Ground-state bootstrap of two planar rotors with nematic coupling

The angles φⱼ have period 2π, and nⱼ = −i ∂/∂φⱼ has no cut-off. H = n₁² + 2n₂² + V, with
  V = −2 cos φ₂ + 2 cos(φ₁ − φ₂) + cos 3φ₁ + cos 3φ₂ − 4 cos(2φ₁ − 2φ₂).
Bound the ground energy E₀ on both sides.

Bounds, including derived ones, are rounded outwards (lower ones down, upper ones up). Gaps and growth factors come from the printed numbers.

The ground state is invariant under (φ₁, φ₂) → (−φ₁, −φ₂). For an angle θ, write i[H, θ] = 2κm with [θ, m] = i, and V′ = i[m, V]. The stationarity of m sin tθ is the recursion 2κt⟨m cos tθ m⟩ = ⟨V′ sin tθ⟩ − ½κt³⟨cos tθ⟩. For instance, at t = 1:
  θ = 3φ₁: κ = 9, m = (1/3)n₁, V′ = (−2 sin(φ₁ − φ₂) − 3 sin 3φ₁ + 8 sin(2φ₁ − 2φ₂))/3
    ⟨m cos θ m⟩ = (−3 − 27⟨cos 3φ₁⟩ − 2⟨cos(2φ₁ + φ₂)⟩ + 8⟨cos(φ₁ + 2φ₂)⟩ + 2⟨cos(4φ₁ − φ₂)⟩ + 3⟨cos 6φ₁⟩ − 8⟨cos(5φ₁ − 2φ₂)⟩)/108
  θ = 2φ₁ − 2φ₂: κ = 12, m = (n₁ − 2n₂)/6, V′ = (−4 sin φ₂ − 6 sin(φ₁ − φ₂) − 3 sin 3φ₁ + 6 sin 3φ₂ + 24 sin(2φ₁ − 2φ₂))/6
    ⟨m cos θ m⟩ = (24 − 6⟨cos(φ₁ − φ₂)⟩ − 6⟨cos(2φ₁ + φ₂)⟩ + 4⟨cos(2φ₁ − φ₂)⟩ − 3⟨cos(φ₁ + 2φ₂)⟩ − 72⟨cos(2φ₁ − 2φ₂)⟩ − 4⟨cos(2φ₁ − 3φ₂)⟩ + 6⟨cos(3φ₁ − 3φ₂)⟩ + 3⟨cos(5φ₁ − 2φ₂)⟩ + 6⟨cos(2φ₁ − 5φ₂)⟩ − 24⟨cos(4φ₁ − 4φ₂)⟩)/288

For a real periodic F, H is the local energy ε = (H exp F)/exp F plus a positive form in the operators ∂ⱼ − ∂ⱼF. Take
  F = 0.31 cos φ₂ − 0.69 cos(φ₁ − φ₂) − 0.1 cos 3φ₁ − 0.04 cos 3φ₂ + 0.15 cos(2φ₁ − 2φ₂)
  ∂₁F = 0.69 sin(φ₁ − φ₂) + 0.3 sin 3φ₁ − 0.3 sin(2φ₁ − 2φ₂)
  ∂₂F = −0.31 sin φ₂ − 0.69 sin(φ₁ − φ₂) + 0.12 sin 3φ₂ + 0.3 sin(2φ₁ − 2φ₂)
  ε = −1.00465 + 0.4278 cos φ₁ − 1.38 cos φ₂ + 0.551 cos(φ₁ − φ₂) + 0.1705 cos 2φ₂ + 0.1 cos 3φ₁ − 0.135 cos(2φ₁ + φ₂) − 0.186 cos(2φ₁ − φ₂) − 0.0756 cos(φ₁ + 2φ₂) − 0.4278 cos(φ₁ − 2φ₂) + 0.28 cos 3φ₂ − 1.48585 cos(2φ₁ − 2φ₂) − 0.0744 cos 4φ₂ + 0.207 cos(4φ₁ − φ₂) + 0.186 cos(2φ₁ − 3φ₂) + 0.1656 cos(φ₁ − 4φ₂) + 0.045 cos 6φ₁ − 0.621 cos(3φ₁ − 3φ₂) + 0.0144 cos 6φ₂ − 0.09 cos(5φ₁ − 2φ₂) − 0.072 cos(2φ₁ − 5φ₂) + 0.135 cos(4φ₁ − 4φ₂)
A sum of squares proves ε ≥ −3.7, so E₀ ≥ −3.7.

At level L, an operator O combines products of up to L of V's exponentials, and of up to L − 1 with one nⱼ. Every state has ⟨O†O⟩ ≥ 0, and the ground state is stationary and has ⟨O†[H, O]⟩ ≥ 0 too. The least and greatest ⟨H⟩ that they allow bound E₀, by exactly checked semidefinite duals. The gap is from the lower bound to the best trial energy, relative to the energy gained from V, −E₀ ≈ 2.82.

L | operators | lower, from ⟨O†O⟩ alone | lower | upper | gap | seconds
1 | 13 | −3.62 | −3.28 | none | 0.16 | 0.1
2 | 71 | −2.8251 | −2.8214 | 2.33 | 0.0011 | 8

Trial states give E₀ ≤ −2.12 (a product state) and E₀ ≤ −2.8183 (all |nⱼ| ≤ 15). With constraints left out at level 2:

restriction | lower | distance from the best trial energy grows by
no exponential multiplies an nⱼ | −2.838 | ×6.4
only multiples of one term's angle | −2.846 | ×8.9
no product of two exponentials | −2.864 | ×15
no new operator uses 2φ₁ − 2φ₂ | −2.8283 | ×3.2
no new operator uses 3φ₂ | −2.8235 | ×1.7

The constraints bound other means too. The last two columns are uncertified.

mean of | certified at level 2, with ⟨H⟩ ≤ the trial energy | an optimum of ⟨O†O⟩ ≥ 0 at level 1 | product state
cos(2φ₁ − 2φ₂) | [0.4367, 0.4429] | 0.53 | 0.27
cos(φ₁ − φ₂) | [−0.797, −0.778] | −0.63 | −0.71
cos φ₂ | [0.715, 0.729] | 0.73 | 0.81
cos 3φ₁ | [−0.177, −0.163] | −0.32 | −0.36
cos 3φ₂ | [0.0360, 0.0420] | −0.0031 | 0.16
n₁² | [0.777, 0.816] | 0.60 | 1.00
n₁n₂ | [−0.448, −0.430] | −0.33 | 0 within 10⁻⁴
n₂² | [0.638, 0.659] | 0.47 | 0.59

The mean of cos 3φ₂ is provably positive, so that term is frustrated. O = −sin φ₂ + 0.7 sin(φ₁ − φ₂) + 0.1 sin 3φ₂ + 0.1 sin(2φ₁ − 2φ₂) has zero mean, ⟨O[H, O]⟩ ≤ 0.58 and ⟨O²⟩ ≥ 0.248, so E₁ − E₀ ≤ 2.339 (diagonalization gives 1.436). Second-order perturbation theory gives −2.417, which is provably too high. The harmonic approximation min V + ½Σω, with min V ≈ −8.025 and ω ≈ 1.88, 10.19, gives −1.99, which is provably too high.